A donor in a parabolic well and a perpendicular magnetic field

The confinement has ω_z = 0.25, and B = 0.2 lies along z. In effective atomic units and without spin, H = ½(p + A)² + 0.03125z² − 1/r, with A = (−0.1y, 0.1x, 0). Enclose E, the lowest level with L_z = m = −1 and odd parity under z → −z, in the 3D continuum.

Bounds, including intermediate ones, are rounded outwards (lower ones down, upper ones up). Gaps and percentages come from the printed numbers.

In this sector H = H₀ − 1/r with H₀ = ½p² + 0.005ρ² + 0.03125z² − 0.1, where ρ² = x² + y². Its transverse frequency is 0.1. Its spectrum in the sector starts at E₀ = 2·0.1 + 1.5·0.25 − 0.1 = 0.475.

Dropping the harmonic terms leaves the Coulomb level n = 3, so E ≥ −1/18 − 0.1. By the diamagnetic inequality in the half-space z > 0, 0.28(p + A)² − 1/r ≥ −0.125/0.56. The rest of H is at least 0.2927, so E ≥ 0.0694. The tangent 0.005ρ² ≥ 0.0835 − 0.34875/ρ² turns |m| = 1 into 0.55 and n into 2.55, so dropping the well in z, E ≥ −0.0934. Giving 0.19p² to the attraction puts its level n = 3 at −(1/18)/0.38. Then H₀ − 0.19p² starts at 0.575·√0.62 − 0.1 ≥ 0.3527. Together, E ≥ 0.2065. From above, the trial function r² e^(−λr) with nℓ = 3d has ⟨H⟩ = 0.5λ² − (1/3)λ − 0.1 + 0.2275/λ², and λ = 0.92 gives E ≤ 0.2854.

To prove E ≥ ε, show that H − ε has no negative eigenvalue. For a share t of the kinetic energy, write H − ε = [t(p² + λ²)/2 − 1/r] + W. The bracket is diagonal in the Sturmians, which are Coulomb functions with the common exponent λ and ⟨1/r⟩ = 1. Its entries are tλn − 1, with n = radial nodes + ℓ + 1, so only the first few are negative. If W ≥ 0, then W ≥ WP(PWP)⁻¹PW for any projector P (Aronszajn), and with P on a few Sturmians that leaves a finite matrix. For one function φ, with w = ⟨s, Wφ⟩ on each Sturmian s, the determinant changes sign, so that one negative eigenvalue is lifted, if ⟨φ, Wφ⟩ + Σw²/(tλn − 1) < 0. Sturmians left out of a table have w = 0.

Take t = 0.31, λ = 1 and ε = 0.2226. Then H₀ − 0.155p² starts at 0.575·√0.69 − 0.1 ≥ 0.37763. That is at least ε + tλ²/2 = 0.3776, so W ≥ 0. For the single Sturmian φ with nℓ = 3d,
  Wφ = [2.07/r − 0.8226 + 0.005ρ² + 0.03125z²]φ.
The table has each operator's element between s and φ at λ = 1. By scaling, w is their sum with the weights −0.8226, 0.005 and 0.03125, plus 2.07 for s = φ.
s (nℓ) | overlap | ρ² | z² | w | tλn − 1 | w²/(tλn − 1)
3d | 3 | 24 | 18 | 0.2847 | −0.07 | −1.158
4d | −√6/2 | −12√6 | −9√6 | 0.1716 | 0.24 | 0.1227
5d | 0 | 24√21/7 | 18√21/7 | 0.4468 | 0.55 | 0.3630
5g | 0 | −30√14/7 | 30√14/7 | 0.4209 | 0.55 | 0.3221
6d | 0 | −6√14/7 | −9√14/14 | −0.09120 | 0.86 | 0.009671
6g | 0 | 6√35/7 | −6√35/7 | −0.1331 | 0.86 | 0.02060
The last column and ⟨φ, Wφ⟩ = 0.2847 add up to −0.035 < 0. That lifts the bracket's only negative entry, so E ≥ 0.2226.

A mixture φ = Σ c·s does better, at t = 0.27, λ = 1.1 and ε = 0.226. Then H₀ − 0.135p² starts at 0.575·√0.73 − 0.1 ≥ 0.39128. That covers ε + tλ²/2 = 0.38935. With ⟨X⟩ for ⟨s, Xφ⟩ at λ = 1.1,
  w = ⟨s, Wφ⟩ = 0.803·n·c − 0.931⟨1⟩ + 0.005⟨ρ²⟩ + 0.03125⟨z²⟩.
s (nℓ) | c | ⟨1⟩ | ⟨ρ²⟩ | ⟨z²⟩ | w | tλn − 1 | w²/(tλn − 1)
3d | 15 | 44.249 | 336.97 | 231.64 | 3.863 | −0.109 | −136.9
4d | −3 | −25.91 | −460.3 | −302.2 | 2.741 | 0.188 | 39.96
5d | −1 | 0.5568 | 260.9 | 149.7 | 1.449 | 0.485 | 4.329
5g | −1 | −4.5455 | −292.60 | 168.64 | 4.024 | 0.485 | 33.39
6d | 0 | 2.227 | −25.62 | 8.957 | −1.922 | 0.782 | 4.724
6g | 0 | 1.4374 | 138.86 | −21.254 | −1.308 | 0.782 | 2.188
7d | 0 | 0 | −33.71 | −34.68 | −1.252 | 1.079 | 1.453
7g | 0 | 0 | −5.042 | −45.11 | −1.435 | 1.079 | 1.908
7i | 0 | 0 | 41.95 | −41.95 | −1.101 | 1.079 | 1.123
8d | 0 | 0 | 10.40 | 9.125 | 0.3372 | 1.376 | 0.083
8g | 0 | 0 | −7.357 | 15.71 | 0.4542 | 1.376 | 0.15
8i | 0 | 0 | −11.21 | 11.21 | 0.2943 | 1.376 | 0.063
Here Σ cw = 44.25 and the last column sums to −47.53. Their total is negative, so E ≥ 0.226.

Now P takes all Sturmians with n ≤ N. The upper bound is Rayleigh–Ritz's in the same shells, with its own λ, and both are checked in interval arithmetic.
N | functions | λ | t | lower | upper | gap/binding | seconds, given λ
3 | 1 | 1 | 0.31 | 0.2226 | 0.286 | 0.26 | 0.009
4 | 2 | 1.3 | 0.218 | 0.2242 | 0.265 | 0.17 | 0.01
5 | 4 | 1.1 | 0.2703 | 0.22761 | 0.2360 | 0.034 | 0.01
7 | 9 | 1.1 | 0.2696 | 0.22829 | 0.22941 | 0.0045 | 0.01
9 | 16 | 1.5 | 0.1728 | 0.228471 | 0.22865 | 7.3e-4 | 0.02
12 | 30 | 1.5 | 0.1728 | 0.2285211 | 0.2285287 | 3.1e-5 | 0.02
16 | 56 | 2 | 0.1073 | 0.22852569 | 0.22852583 | 5.7e-7 | 0.03
The binding energy obeys 0.24647417 ≤ E₀ − E ≤ 0.24647431, and relative gaps use its lower end. The earlier lower bounds fall short of the best upper one by 156% (free atom), 65% (diamagnetic inequality), 131% (tangent), 8.9% (shared kinetic energy), 2.4% (one-function projection) and 1.0% (mixture).

Keeping only the lowest angular momenta, at N = 12 and the same λ, with t searched afresh:
max ℓ | its weight in ψ at N = 16 (uncertified) | lower | upper
2 | 0.9260 | 0.2253 | 0.259
4 | 0.0695 | 0.22839 | 0.2316
6 | 0.0042 | 0.228511 | 0.22879
8 | 2.3e-4 | 0.2285198 | 0.228545

The best Ritz function's moments (uncertified), with the first trial's in brackets, are ⟨1/r⟩ ≈ 0.271 (0.307), ⟨ρ²⟩ ≈ 13.1 (9.45) and ⟨z²⟩ ≈ 5.32 (7.09).

Varying B:
B | E₀ | binding at least | at most
0.07 | 0.41 | 0.18778 | 0.18779
0.14 | 0.445 | 0.22350 | 0.22351
0.2 | 0.475 | 0.24647 | 0.24648
0.28 | 0.515 | 0.27075 | 0.27077

The sector's lowest level of H + gρ² is concave in g, and its slope is the mean ⟨ρ²⟩. So the chords between lower bounds at ±g and E ≤ 0.22852583 enclose that mean.
g | lower at g | lower at −g | mean ≥ | ≤
0.002 | 0.25332609 | 0.20019948 | 12.4 | 14.2
0.0001 | 0.22983609 | 0.22720674 | 13.102 | 13.191
0.00002 | 0.22878845 | 0.22826258 | 13.131 | 13.163
The magnetic moment is −dE/dB = 0.5 − 0.05⟨ρ²⟩, so it lies between −0.1582 and −0.1565.